Zero-point energy of ¹³³Cs²⁷Al from local energies

The ³Π state of ¹³³Cs²⁷Al, not rotating and with electron spin ignored, is modelled in cm⁻¹ on the whole line by

H = −0.5954 d²/dx² + V, V = 5760y² + 100y³ + 100y⁴, y = 1 − e⁻ˣ < 1.

Here x = 0.89(r − 3.694) for a bond length r in Å, and the reduced mass 22.428 u gives the kinetic coefficient K = 0.5954. V was fitted to CCSD(T)/def2-TZVPP energies from 3.31 to 4.41 Å (rms error 1 cm⁻¹ about its unrounded minimum) and made to keep a single well outside that range; the rounded numbers define H.

Enclose the lowest eigenvalue E₀, and test the spectroscopic formulas for ¹³³Cs²⁷Al against it. All claims are about this model, not about experiment.

Bounds, including any figure marked "at least", are rounded outwards (lower ones down, upper ones up). Slacks and percentages come from the printed numbers.

Expanding, V = 5760(x² − 0.9826x³ + 0.5747x⁴ + …). Perturbation theory then gives levels Y₀₀ + ωₑ(v + ½) − ωₑxₑ(v + ½)², with ωₑ = 2√(0.5954·5760) = 117.1239344, ωₑxₑ = 0.5647261 and Dunham's constant Y₀₀ = 0.0025449.

A Morse curve D(y − η)² has levels (2v + 1)√(KD)(1 − η) − K(v + ½)². With D = 5736.5 and η = −7×10⁻⁵, V minus that curve is about −2.811×10⁻⁵ − 0.8031y + 23.5y² + 100y³ + 100y⁴, which is at least −0.007 (lowest at y = 0.016). So

E₀ ≥ √(0.5954·5736.5)·1.00007 − 0.5954/4 − 0.007 ≥ 58.29.

For A = d/dx + W(y), H = K A†A + U with U = V − KW² + K(1 − y)dW/dy, so E₀ ≥ min U. A linear W repeats the Morse comparison. A term wy² in W would cancel the 100y³ at w ≈ 0.854, and keeps U bounded below for |w| < √(100/0.5954) = 13.0. Take

W = −0.49132 + 98.362y + 0.854y²,
U ≈ 58.42101 + 0.0002594y − 1.062y² − 0.02857y³ + 99.57y⁴.

U has minima 58.41817 at y = −0.073 and 58.41819 at y = 0.073, so E₀ ≥ 58.4181. That removes 96% of the Morse bound's slack. It is still 0.0052 under the best upper bound below, 58.4233050. In an uncertified grid solution the discarded K⟨A†A⟩ accounts for under 10⁻⁵ cm⁻¹, and the rest is the mean of U above the bound.

From above, take φ = exp(−97.91x − 98.4e⁻ˣ). Integrating by parts, 196.8⟨yⁿ⁺¹⟩ = (0.98 − n)⟨yⁿ⟩ + n⟨yⁿ⁻¹⟩, so ⟨y⟩ = 0.004980, ⟨y²⟩ = 0.00508079475, ⟨y³⟩ = 2.4273×10⁻⁵ and ⟨y⁴⟩ = 7.7202×10⁻⁵. The kinetic energy is 0.5954·97.91/2, and

E₀ ≤ ⟨H⟩ ≈ 29.1478070 + 29.2653778 + 0.0024273 + 0.0077202, at most 58.423333.

The local energy Hφ/φ ≈ 58.444 − 1.172y − 4.996y² + 100y³ + 100y⁴ has variance σ² = 0.0085804. Also V ≥ 5740(y + 0.0003)² − 0.2, which puts E₁ above 173.8. Temple's inequality, E₀ ≥ ⟨H⟩ − σ²/(E₁ − ⟨H⟩), then lowers ⟨H⟩ by 0.0085804/(173.8 − 58.423333) ≈ 0.0000744, to E₀ ≥ 58.423257.

Now multiply φ by a polynomial F(y). Any positive ψ gives Barta's bound E₀ ≥ min Hψ/ψ, which is the factorization with W = −ψ′/ψ; a linear program chooses F for it. Temple's bound uses the F of lowest energy (Ritz's). Each slack is the distance below 58.4233050, relative to the anharmonic shift |E₀ − ωₑ/2| = 0.139.

degree ≤ | Barta | slack | Temple | slack | Ritz (upper) | time
0 | 45.87 | 9030% | 58.423257 | 0.035% | 58.423333 | 300 ms
2 | 58.333 | 65% | 58.423265 | 0.029% | 58.423326 | 400 ms
4 | 58.413 | 7.4% | 58.4233048 | 0.00014% | 58.4233050 | 500 ms
6 | 58.42317 | 0.097% | 58.4233049 | 7.2×10⁻⁵% | 58.4233050 | 700 ms
8 | 58.4232991 | 0.0042% | 58.4233049 | 7.2×10⁻⁵% | 58.4233050 | 1.2 s

Barta's certificate for degree ≤ 6 is F = 1 + 0.0014101y + 0.017844y² − 0.26986y³ − 0.4168y⁴ − 0.326y⁵. Its local energy dips to 58.423174 at y = −0.136, 58.423171 at y = −0.006 and 58.423171 at y = 0.112, while φ has an rms width of 0.071 in y. Sturm's theorem shows that neither F nor (H − 58.42317)(Fφ)/φ has a root with y ≤ 1.

Barta's bound passes Temple's for φ alone at degree 8. For ¹³³Cs²⁷Al the best enclosure is 58.4233049 ≤ E₀ ≤ 58.4233050 cm⁻¹. Hence ωₑ/2 = 58.562 is too high by at least 0.13, ωₑ/2 − ωₑxₑ/4 = 58.42079 is too low by at least 0.0025 and ωₑ/2 − ωₑxₑ/4 + Y₀₀ = 58.4233306 is too high by at least 2.5×10⁻⁵.

Gaps and ratios use the printed bounds unless stated. Intermediate decimals and uncertified values are each rounded from full precision. The final lower bound is the table's at degree 6, and the worked certificates are lower rungs.